Cutting decapentaene into fragments: lower bounds in the Hubbard model

The molecule is C₁₀H₁₂, with the SMILES C=CC=CC=CC=CC=C. Its 10 carbons, numbered in that order, have one π orbital each, and the nine bonds are 1–2–…–10. The Hamiltonian is H = −t Σ hᵢⱼ + U Σ nᵢ↑nᵢ↓, where hᵢⱼ = Σσ (c†ᵢσ cⱼσ + h.c.) hops along a bond. Here t = 1 and U = 12, so energies are in units of t.

We bound E₀, the lowest energy of this finite lattice model with 10 π electrons, using interacting pieces of at most four atoms.

Bounds are rounded outwards (lower ones down, upper ones up). Gaps and percentages come from the printed numbers.

From above, the best determinant found, which breaks spin symmetry with |n↑ − n↓| up to 0.99, gives −1.490 and a Lanczos vector of spin 0 over 63,504 determinants gives E₀ ≤ −2.113, with a hopping energy of −4.12. For a lower bound, put xᵢ = nᵢ − 1 and qᵢ = xᵢ²/2. Since Σxᵢ = 0, the on-site terms equal 12Σqᵢ. If H is cut into pieces, E₀ is at least the sum of their lowest eigenvalues, each taken over all electron numbers N and spins S (Anderson's bound).

Start with the bonds. Each term is shared equally among those of the nine pieces that contain it. Like pieces share a row.

piece | how many | N, S | energy ≥
−h₁₂ + 12q₁ + 6q₂ | 2 | 2, 0 | −0.42443
−h₂₃ + 6(q₂ + q₃) | 7 | 2, 0 | −0.60556

So E₀ ≥ −2×0.42443 − 7×0.60556 = −5.08778. The pieces' ground states disagree: ⟨q₂⟩ is 0.022 in {1, 2} but 0.042 in {2, 3} (the symmetry-averaged trial state has 0.018). Moving a little of a term to the piece where it contributes the higher energy raises the sum.

The next table tunes the shares, then adds a free-electron piece that spans the whole graph (its minimum is −Σ|one-electron levels|), and then lets overlapping pieces trade terms Sᵢ·Sⱼ, xᵢxⱼ and longer hops that cancel in the sum. A piece that lies inside a larger one is dropped.

pieces | how many | atoms in each | equal | tuned | free piece | trades | gap/hopping energy | seconds
bonds | 9 | 2 | −5.088 | −4.986 | −4.986 | −4.986 | 70% | 0.5
stars (an atom and its neighbours) | 8 | 3 | −3.043 | −2.407 | −2.407 | −2.375 | 6.4% | 1.0
connected sets of four | 7 | 4 | −2.936 | −2.249 | −2.249 | −2.237 | 3.0% | 1.9

For the connected sets of four, the three steps remove 83%, 0% and 1% of the equal shares' gap.

Here is a whole certificate on the connected sets of four, with the shares from the column “trades” rounded. One piece is left with no terms. Copies are images under the symmetry (1↔10, 2↔9, 3↔8, 4↔7, 5↔6). A piece's slack is its mean in the symmetry-averaged trial state less its bound.

piece | copies | N, S | energy ≥ | slack
−(h₁₂ + h₂₃) − 0.69h₃₄ + 12q₁ + 11.86q₂ + 9.2q₃ + 0.1q₄ − 1.34x₂x₃ − 1.47x₂x₄ − 3.6x₃x₄ + 0.09S₂·S₃ + 0.23S₂·S₄ − 0.1S₃·S₄ | 2 | 4, 1 | −0.609 | 0.016
−0.21h₃₄ − 0.28h₄₅ + 0.14q₂ + 2.6q₃ + 5.88q₄ − 0.1q₅ + 1.34x₂x₃ + 1.47x₂x₄ + 1.84x₃x₄ − 0.18x₃x₅ − 0.3x₄x₅ − 0.09S₂·S₃ − 0.23S₂·S₄ + 0.13S₃·S₄ + 0.01S₃·S₅ + 0.11S₄·S₅ | 2 | 4, 1 | −0.256 | 0.029
−0.1h₃₄ − 0.47h₄₅ − 0.26h₅₆ + 0.2q₃ + 5.9q₄ + 5.98q₅ + 0.08q₆ + 1.76x₃x₄ + 0.18x₃x₅ + 0.26x₄x₅ + 0.15x₄x₆ − 0.18x₅x₆ − 0.03S₃·S₄ − 0.01S₃·S₅ − 0.06S₄·S₅ + 0.08S₄·S₆ + 0.02S₅·S₆ | 2 | 4, 0 | −0.153 | 0.013
−0.25(h₄₅ + h₆₇) − 0.48h₅₆ + 0.12(q₄ + q₇) + 6.04(q₅ + q₆) + 0.04(x₄x₅ + x₆x₇) − 0.15(x₄x₆ + x₅x₇) + 0.36x₅x₆ − 0.05(S₄·S₅ + S₆·S₇) − 0.08(S₄·S₆ + S₅·S₇) − 0.04S₅·S₆ | 1 | 4, 0 | −0.217 | 0.025

So E₀ ≥ −2×0.609 − 2×0.256 − 2×0.153 − 0.217 = −2.253. The slacks of all copies add up to 0.141, which is this certificate's gap up to rounding, and 41% of that lies in the piece on {2, 3, 4, 5} and its image. The best entry in the table of all the cuts gives −2.237 ≤ E₀ ≤ −2.113.